Hydrogen in a hard sphere with an axial octupole, an electric field and a magnetic field

In atomic units and without spin, H = ½(p + A)² − 1/r + 0.008(2z³ − 3x²z − 3y²z) + 0.06z, with A = 0.45(−y, x, 0), in the continuum ball r < 4, with ψ = 0 at its wall. Enclose E, the lowest level with L_z = −2. Levels are counted within that sector.

Bounds are rounded outwards (lower ones and floors down, upper ones up). Gaps come from the printed numbers.

Split off U = 0.008(2z³ − 3x²z − 3y²z) + 0.06z + 0.10125(x² + y²), which is at least −1.024 − 0.24 = −1.264 in the ball. The rest, including 0.45L_z, separates, and local energies bound its first levels:
level | orbital | at least | with U = −1.264
1 | 3d | −0.2787 | −1.5427
2 | 4f | 0.2430 | −1.0210
3 | 5g | 0.8299 | −0.4341
4 | 4d | 1.1684 | −0.0956
5 | 6h | 1.4869 | 0.2229
6 | 5f | 2.0223 | 0.7583
7 | 7i | 2.2156 | 0.9516

Try f = r²(4 − r)Y(2, −2), where Y(ℓ, m) are normalized spherical harmonics with Condon–Shortley signs.
  (2z³ − 3x²z − 3y²z)Y(2, −2) = r³[−(4√7/21)Y(3, −2) + (10√77/231)Y(5, −2)], and ⟨r³⟩ = 1344/55.
  zY(2, −2) = r[(√7/7)Y(3, −2)], and ⟨r⟩ = 14/5.
  (x² + y²)Y(2, −2) = r²[(6/7)Y(2, −2) − (2√3/21)Y(4, −2)], and ⟨r²⟩ = 448/55.
With ⟨½p²⟩ = 9/8 and ⟨1/r⟩ = 3/8, E ≤ 1.125 − 0.375 − 0.9 + 0.70691 ≤ 0.5570, and the variance is 0.9453. Temple's bound E ≥ ⟨H⟩ − variance/(ρ − ⟨H⟩) needs a floor ρ under level 2 but above ⟨H⟩, and −1.0210 is too low.

To raise it, replace U by sU − 1.264(1 − s), so that every level rises with s. A floor ρ for one level then stays valid at larger s. There, each negative root of (H − ρ)v = μ(H − ρ)²v in a basis gives a floor ρ + 1/μ for one of the levels below (Lehmann). With 105 polynomials, and each s chosen beforehand from their Ritz values:
s | floor used | new floors, from level 1 | seconds, given the matrices
0.1 | 0.9516 for level 7 | −1.3594, −0.8441, −0.2585, 0.0824, 0.3991, 0.9276 | 0.007
0.35 | 0.9276 for level 6 | −0.9062, −0.4063, 0.1755, 0.5286, 0.8365 | 0.007
0.5 | 0.8365 for level 5 | −0.6375, −0.1467, 0.4322, 0.7972 | 0.005
0.7 | 0.7972 for level 4 | −0.2829, 0.1957, 0.7700 | 0.004
1 | 0.7700 for level 3 | 0.2415, 0.7012 | 0.004
With ρ = 0.7012 as the floor for level 2, the single function f gives about 0.55691 − 0.9453/0.1443, so E ≥ −6.0. Four orthogonal functions, each normalized, do better:
function | row of H | row of H² | coefficient
r²(4 − r)Y(2, −2) | 0.557, 0.753, −0.145, 0 | 1.2554, 3.7873, −0.4182, −0.3215 | 30
r²(4 − r)(r − 14/5)Y(2, −2) | 0.753, 2.280, −0.090, −0.111 | 3.7873, 13.4454, −0.6762, −1.1449 | −8
r⁴(4 − r)Y(4, −2) | −0.145, −0.090, 1.821, 1.300 | −0.4182, −0.6762, 7.2988, 17.2382 | 3
r⁴(4 − r)(r − 22/7)Y(4, −2) | 0, −0.111, 1.300, 4.846 | −0.3215, −1.1449, 17.2382, 58.6229 | −1
That mixture has ⟨H⟩ ≈ 275.659/974 ≈ 0.283, ⟨H²⟩ ≈ 151.4977/974 ≈ 0.1555 and variance 0.0754, so 0.10 ≤ E ≤ 0.29.

Lehmann's lower bound is Temple's for the best mixture. Here it and Ritz's upper bound use polynomials in r, x, y and z that vanish at the wall, and Δ ≈ 0.460 is the distance to level 2.
degree | functions | Lehmann from 0.7012 | Ritz | gap/Δ | seconds, given the matrices
3 | 1 | −6.0 | 0.6 | 14 | 0.003
4 | 3 | 0.07 | 0.28 | 0.46 | 0.003
5 | 6 | 0.223 | 0.249 | 0.057 | 0.003
6 | 10 | 0.2344 | 0.2432 | 0.019 | 0.003
7 | 15 | 0.24109 | 0.24185 | 0.0017 | 0.01
9 | 28 | 0.241573 | 0.241597 | 5.2e-5 | 0.004
11 | 45 | 0.2415851 | 0.2415876 | 5.4e-6 | 0.004
13 | 66 | 0.24158719 | 0.24158732 | 2.8e-7 | 0.006
The first floor, −1.0210, is below E itself.

The best function has ⟨2z³ − 3x²z − 3y²z⟩ ≈ −0.673 (f has 0), ⟨z⟩ ≈ −0.00288 (f has 0) and ⟨x² + y²⟩ ≈ 4.69 (f has 6.98), and its largest weights are 0.9878 on Y(2, −2), 0.0106 on Y(4, −2), 0.0014 on Y(5, −2), 1.0e-4 on Y(3, −2) and 9.2e-5 on Y(6, −2) (uncertified).

Scaling the applied fields:
factor | steps in s | level 2's floor before | after | lower | upper
0.1 | 1 | 0.9266 | 1.0580 | 0.537056 | 0.537057
0.3 | 1 | 0.4938 | 0.9177 | 0.402282 | 0.402283
0.7 | 3 | −0.3718 | 0.7478 | 0.258560 | 0.258561
1 | 5 | −1.0210 | 0.7012 | 0.241587 | 0.241588
1.3 | 7 | −1.6702 | 0.7039 | 0.277411 | 0.277412